Weighted clusters for a compass–Heisenberg-type model on the kagome lattice with bonds across the hexagons, K = (−1, −1), J = 0.5

Spins 1/2 with Pauli matrices σ = (X, Y, Z) sit on the infinite kagome lattice with bonds across the hexagons. Its 2D cell has three sites (A1 to A3), and A2(1,−1) is A2 shifted by (1,−1) cells. Each cell's nine bonds form two symmetry classes:
class 1, K₁ = −1: x-bonds A1–A2, A1–A2(1,−1), A1–A3, A1–A3(0,−1), A2–A3, A2–A3(−1,0) (making a connected net)
class 2, K₂ = −1: y-bonds A1–A1(1,0), A2–A2(0,1), A3–A3(1,−1) (diameters of the hexagons, making chains)
H = Σ K σᵞᵢσᵞⱼ + J Σ σᵢ·σⱼ counts each bond once, with J = 0.5. Here γ is the bond's own axis. Bound the ground-state energy per site, e.

Bounds are rounded outwards (lower ones down, upper ones up), and a tiny safety margin can shift even round values. Gaps and percentages come from the printed numbers.

Let k₁, k₂ be the means of ⟨σᵞσᵞ⟩ over each class and c₁, c₂ those of ⟨σ·σ⟩ over each class. Then e = −2k₁ − k₂ + c₁ + 0.5 c₂. One bond is diagonal in Bell states, with levels −0.5, 1.5, −0.5, −0.5. Term by term, e ≥ −3 × 0.5 = −1.5000.

Any state bounds e from above. These repeat a unit along the given cell vectors, perhaps with commuting or disjoint gates on top, so that interval arithmetic can evaluate them on the infinite lattice.
optimized unit | repeated by | e ≤
six unentangled spins | (1,0) (1,−2) | −1 + 10⁻⁶
six spins with 18 commuting gates exp(−iθSᶻSᶻ), one a bond, in local axes | (1,0) (1,−2) | −1.0224
one 12-site cluster | (2,0) (0,2) | −1.0171
one 12-site cluster joined by three 4-site gates | (2,0) (0,2) | −1.0245

For Anderson's cluster bound, spread one cell's total couplings, −6 for k₁, −3 for k₂, 3 for c₁ and 1.5 for c₂, over the matching terms in a cluster, to make an operator W. Averaged over its symmetry copies, ⟨W⟩ = 3e in the ground state, so e ≥ λ/3 for its lowest eigenvalue λ. The weights can be tuned, and other terms added with weights that cancel over equivalent places, since neither changes that average. These are six of 48 clusters tried with tuned weights, each the best trade-off of bound and simplicity in its size range, except II, picked as a weaker contrast:
I, a class-1 triangle with two of its twelve neighbours: A1, A2, A3, A2(1,0), A2(1,−1)
II, a square with two of its twelve neighbours: A1, A2, A2(0,−1), A1(−1,0), A3(−1,0), A3(0,−1)
III, a class-1 triangle with four of its twelve neighbours: A1, A2, A3, A2(1,0), A2(1,−1), A1(1,0), A3(1,−1)
IV, a class-1 triangle with six of its twelve neighbours: A1, A2, A3, A1(0,1), A2(1,0), A3(−1,0), A3(0,−1), A1(−1,1), A2(1,−1)
V, a class-1 triangle with eight of its twelve neighbours: A1, A2, A3, A2(1,0), A2(1,−1), A1(0,1), A3(0,−1), A3(−1,0), A1(−1,1), A1(1,0), A3(1,−1)
VI, a class-1 triangle with ten of its twelve neighbours: A1, A2, A3, A2(1,0), A2(1,−1), A1(0,1), A3(0,−1), A3(−1,0), A1(−1,1), A1(1,0), A3(1,−1), A2(0,1), A2(0,−1)

The table has certified lower bounds on e, with the number of free weights in brackets. The gap is from a row's best bound to the best trial state's energy, relative to that energy's magnitude, 1.0245.
cluster | sites | bonds by class | equal weights | tuned weights | added pair terms | added four-site terms | gap | seconds
I | 5 | 5+1 | −1.3128 | −1.1723 (4) | −1.1525 (8) | none free | 12% | 0.1
II | 6 | 6+3 | −1.5001 | none free | none free | none free | 46% | 0.2
III | 7 | 8+3 | −1.3351 | −1.1322 (10) | −1.1044 (26) | −1.1001 (155) | 7.4% | 0.9
IV | 9 | 12+3 | −1.1082 | −1.0995 (4) | −1.0995 (8) | −1.0953 (32) | 6.9% | 0.9
V | 11 | 15+5 | −1.1548 | −1.0846 (20) | −1.0708 (76)* | not run | 4.5% | 44
VI | 13 | 17+7 | −1.1898 | −1.0805 (24) | not run | not run | 5.5% | 22
A * marks a search that stopped early. On V, tuned weights close 54% of the gap from −1.1548 and added pair terms 11%. The 5 sites of I beat the 6 of II by 0.3476.

Number the sites of IV from 1 to 9. Each row's terms share its weight evenly.
for | terms | equal weight | mean in a ground state of that W | tuned weight
k₁ | 1–2, 1–3, 2–3 | −1.5 | 0.560 | −1.949
k₁ | 1–7, 1–9, 2–6, 2–8, 3–4, 3–5 | −3 | 0.316 | −3.006
k₁ | 4–5, 6–8, 7–9 | −1.5 | 0.292 | −1.045
k₂ | 4–8, 5–9, 6–7 | −3 | 0.201 | −3
c₁ | 1–2, 1–3, 2–3 | 0.75 | 0.381 | 1.025
c₁ | 1–7, 1–9, 2–6, 2–8, 3–4, 3–5 | 1.5 | 0.119 | 1.437
c₁ | 4–5, 6–8, 7–9 | 0.75 | −0.266 | 0.538
c₂ | 4–8, 5–9, 6–7 | 1.5 | −0.508 | 1.5
Equal weights let c₁ be −0.266 on 4–5 but 0.381 on the equivalent 1–2. Tuning gives these two terms the weights 0.18 and 0.34, and both means become 0.030 in a mixture of the tuned W's lowest states. With these rounded weights, interval Cholesky factorization proves W ≥ −3.2987, so e ≥ −1.0996. The table's −1.0995 comes from a separate certificate, with the weights tuned to seven decimals.

The best lower bound is the table's entry for V with added pair terms, whose certificate isn't printed. So −1.0708 ≤ e ≤ −1.0245, which is 0.0245 to 0.0708 below the unentangled state's −1. Diagonalizing 15 sites with periods (2,−3) (1,1) gives an uncertified −0.9913, which the upper bound rules out for the infinite lattice.
uncertified mean | optimum of cluster V | best trial state | difference × coefficient in e
k₁ | 0.2272 | 0.1022 | 0.2500
k₂ | 0.1721 | 0.4775 | −0.3054
c₁ | −0.1256 | −0.3387 | −0.2131
c₂ | −0.6369 | −0.0077 | 0.3146
The last column adds up to 0.0461, which differs from cluster V's gap of 0.0463 as its optimum's means are only approximate.

Retuning cluster V, without added terms, at other values of J gives these bounds, beside its uncertified means:
J | e ≥ | k₁ | k₂ | c₁ | c₂
−0.1 | −2.4151 | 0.95 | 0.23 | 0.95 | 1.00
0.1 | −1.8418 | 0.92 | 0.29 | 0.91 | 1.00
0.3 | −1.2993 | 0.81 | 0.43 | 0.76 | 0.98
0.7 | −1.5290 | 0.05 | −0.73 | −0.35 | −2.38
0.9 | −2.1995 | −0.08 | −0.79 | −0.52 | −2.46
1.3 | −3.6392 | −0.15 | −0.81 | −0.59 | −2.47
Used as a trial state at another J, the original ground state has energy e + (2c₁ + c₂)(J − 0.5), which can't be below that row's bound. Since e ≤ −1.0245, J = 0.7 gives 2c₁ + c₂ ≥ (−1.5290 + 1.0245)/0.2 ≥ −2.523 and J = 0.3 gives 2c₁ + c₂ ≤ (−1.2993 + 1.0245)/(−0.2) ≤ 1.374.